Order of two Bloch levels at Γ in a hexagonal lattice with plane group p6

A particle in the infinite continuum has H = −∇² + V, with

V = −0.8 C₁ − 0.8 C₂
C₁ = cos(2x − y) + cos(x − 2y) + cos(x + y)
C₂ = cos(3x − y) + cos(2x − 3y) + cos(x + 2y)

The coordinates are the phases bᵢ·r of the cell's reciprocal basis, so ∇² = ∂x² + ∂x∂y + ∂y², with energies in units of ħ²b₁²/2m. Reciprocal vectors G = (h, j) have integer entries, and |G|² = h² + hj + j².

At Bloch vector k = (0, 0), sector A is odd under (x, y) → (y, −x + y). Sector B is even under (y, −x + y). Bound their lowest levels, E_A and E_B, and Δ = E_B − E_A.

Bounds are rounded outwards (lower ones down, upper ones up). Percentages, and bounds on Δ for this V, come from the printed numbers.

Term by term, V ≥ v = −(0.8×3 + 0.8×3) = −4.8.

Sector A has symmetrized waves of kinetic energy 1, 3, 4, …, of which eleven are needed.

function | kinetic energy t | mean square
f₁ = sin x − sin y − sin(x − y) | 1 | 3/2
f₂ = sin(2x − y) − sin(x − 2y) − sin(x + y) | 3 | 3/2
f₃ = sin 2x − sin 2y − sin(2x − 2y) | 4 | 3/2
f₄ = sin(3x − y) − sin(2x − 3y) − sin(x + 2y) | 7 | 3/2
f₅ = sin(3x − 2y) − sin(2x + y) − sin(x − 3y) | 7 | 3/2
f₆ = sin 3x − sin 3y − sin(3x − 3y) | 9 | 3/2
f₇ = sin(4x − 2y) − sin(2x − 4y) − sin(2x + 2y) | 12 | 3/2
f₈ = sin(4x − y) − sin(3x − 4y) − sin(x + 3y) | 13 | 3/2
f₉ = sin(4x − 3y) − sin(3x + y) − sin(x − 4y) | 13 | 3/2
f₁₀ = sin 4x − sin 4y − sin(4x − 4y) | 16 | 3/2
f₁₁ = sin(5x − 2y) − sin(3x − 5y) − sin(2x + 3y) | 19 | 3/2

C₁f₁ = f₁ − f₃ + (1/2) f₄ − (1/2) f₅
C₂f₁ = −(1/2) f₂ + (1/2) f₃ + (1/2) f₅ − (1/2) f₆ − (1/2) f₇ + (1/2) f₈
Vf₁ = −0.8 f₁ + 0.4 f₂ + 0.4 f₃ − 0.4 f₄ + 0.4 f₆ + 0.4 f₇ − 0.4 f₈
C₁f₂ = −f₂ + (1/2) f₇
C₂f₂ = −(1/2) f₁ − (1/2) f₃ − (1/2) f₅ − (1/2) f₉ − (1/2) f₁₀ + (1/2) f₁₁
Vf₂ = 0.4 f₁ + 0.8 f₂ + 0.4 f₃ + 0.4 f₅ − 0.4 f₇ + 0.4 f₉ + 0.4 f₁₀ − 0.4 f₁₁

So f₁ has energy θ = 1 − 0.8 = 0.2, and squared couplings (after normalization) w₂ = 0.4² = 0.16, w₃ = 0.4² = 0.16, w₄ = 0.4² = 0.16, w₆ = 0.4² = 0.16, w₇ = 0.4² = 0.16 and w₈ = 0.4² = 0.16. Orthogonal to f₁ and f₂, H ≥ t + v ≥ 4 − 4.8 = −0.8. So E = −0.97 is a lower bound if the Schur complement of H − E on f₁ and f₂ is nonnegative. Each other function lowers that by at most the product of its couplings over t + v − E, which leaves 3/2 × [[a, b], [b, c]], with
a = 1.17 − 0.16/0.17 − 0.16/3.17 − 0.16/5.17 − 0.16/8.17 − 0.16/9.17 ≥ 0.11
c = 4.77 − 0.16/0.17 − 0.16/3.17 − 0.16/8.17 − 0.16/9.17 − 0.16/12.17 − 0.16/15.17 ≥ 3.717
|b| = |0.4 − 0.16/0.17 + 0.16/8.17| ≤ 0.522
As a > 0 and ac ≥ b², E_A ≥ −0.97. From above, f₁ + u f₂ has energy (0.2 + 0.8 u + 3.8 u²)/(1 + u²), and u = −0.11 gives E_A ≤ 0.16.

Sector B starts at t = 0, 1, 3, …, of which eleven are needed.

function | t | mean square
g₁ = 1 | 0 | 1
g₂ = cos x + cos y + cos(x − y) | 1 | 3/2
g₃ = cos(2x − y) + cos(x − 2y) + cos(x + y) | 3 | 3/2
g₄ = cos 2x + cos 2y + cos(2x − 2y) | 4 | 3/2
g₅ = cos(3x − y) + cos(2x − 3y) + cos(x + 2y) | 7 | 3/2
g₆ = cos(3x − 2y) + cos(2x + y) + cos(x − 3y) | 7 | 3/2
g₇ = cos 3x + cos 3y + cos(3x − 3y) | 9 | 3/2
g₈ = cos(4x − 2y) + cos(2x − 4y) + cos(2x + 2y) | 12 | 3/2
g₉ = cos(4x − 3y) + cos(3x + y) + cos(x − 4y) | 13 | 3/2
g₁₀ = cos 4x + cos 4y + cos(4x − 4y) | 16 | 3/2
g₁₁ = cos(5x − 2y) + cos(3x − 5y) + cos(2x + 3y) | 19 | 3/2

C₁g₁ = g₃
C₂g₁ = g₅
Vg₁ = −0.8 g₃ − 0.8 g₅
C₁g₃ = (3/2) g₁ + g₃ + g₇ + (1/2) g₈
C₂g₃ = (1/2) g₂ + (1/2) g₄ + (1/2) g₆ + (1/2) g₉ + (1/2) g₁₀ + (1/2) g₁₁
Vg₃ = −1.2 g₁ − 0.4 g₂ − 0.8 g₃ − 0.4 g₄ − 0.4 g₆ − 0.8 g₇ − 0.4 g₈ − 0.4 g₉ − 0.4 g₁₀ − 0.4 g₁₁

Here θ = 0, and w₃ = 0.8²×(3/2) = 0.96 and w₅ = 0.8²×(3/2) = 0.96. Keeping g₁ and g₃, with E = −3.83 below 1 − 4.8:
a = 3.83 − 0.96/6.03 ≥ 3.67
c = 9.045 − 0.24/0.03 − 0.24/3.03 − 0.24/6.03 − 0.96/8.03 − 0.24/11.03 − 0.24/12.03 − 0.24/15.03 − 0.24/18.03 ≥ 0.735
b = −1.2
As a > 0 and ac ≥ b², E_B ≥ −3.83. From above, g₁ + u g₃ has energy (−2.4 u + 3.3 u²)/(1 + 1.5 u²), and u = 0.31 gives E_B ≤ −0.37.

So far −3.99 ≤ Δ ≤ 0.6, which leaves the order open. Now let P project on a sector's n functions of least kinetic energy, listed above or not. Ritz's upper bound ignores the rest. Schur's lower bound keeps the couplings to them, but lowers V to −4.8 among them. Aronszajn's lowers W = V + 4.8 ≥ 0 to WP(PWP)⁻¹PW, and also bounds the second level, which Temple's inequality needs.

sector | n | Ritz (upper) | Schur | Aronszajn | Temple | (upper − best lower)/splitting | time
A | 1 | 0.20 | −1.89 | −1.85 | no bound | 241% | 4 ms
A | 3 | 0.13 | −0.04 | −0.03 | −0.22 | 19% | 3 ms
A | 7 | 0.069 | 0.048 | 0.049 | 0.017 | 2.4% | 3 ms
A | 16 | 0.05617 | 0.05602 | 0.05602 | 0.05508 | 0.018% | 3 ms
A | 37 | 0.05604553 | 0.05604550 | 0.05604550 | 0.05604521 | 3.5×10⁻⁶% | 5 ms
B | 1 | 0.00 | −3.81 | −3.81 | no bound | 448% | 3 ms
B | 3 | −0.40 | −1.84 | −1.50 | no bound | 129% | 5 ms
B | 7 | −0.740 | −0.817 | −0.809 | −2.038 | 8.1% | 3 ms
B | 16 | −0.79299 | −0.79385 | −0.79380 | −0.82896 | 0.095% | 4 ms
B | 36 | −0.79371706 | −0.79371724 | −0.79371723 | −0.79373370 | 2.0×10⁻⁵% | 6 ms

Hence −0.84976276 ≤ Δ ≤ −0.84976256, and B is lower. Among all the levels at this k (uncertified), E_A is band 3 and E_B is band 1.

First-order perturbation theory gives Δ = −0.2. Second order gives 0.2 − 0.16/2 − 0.16/3 − 0.16/6 − 0.16/8 − 0.16/11 − 0.16/12 ≈ −0.008 for A, which is provably too low, by about 7.5% of |Δ|. For B it gives 0 − 0.96/3 − 0.96/7 ≈ −0.457, which is provably too high, by about 40% of |Δ|.

By Hellmann–Feynman, ⟨C⟩ is a level's slope in that term's amplitude. Every term has mean 0 in g₁. The means in the converged states are uncertified, and the last column is proved.

term | mean in f₁ | in state A | in state B | Δ without the term
C₁ | 1 | 1.20 | 1.68 | [−0.911, −0.910]
C₂ | 0 | 0.11 | 0.94 | [−0.353, −0.352]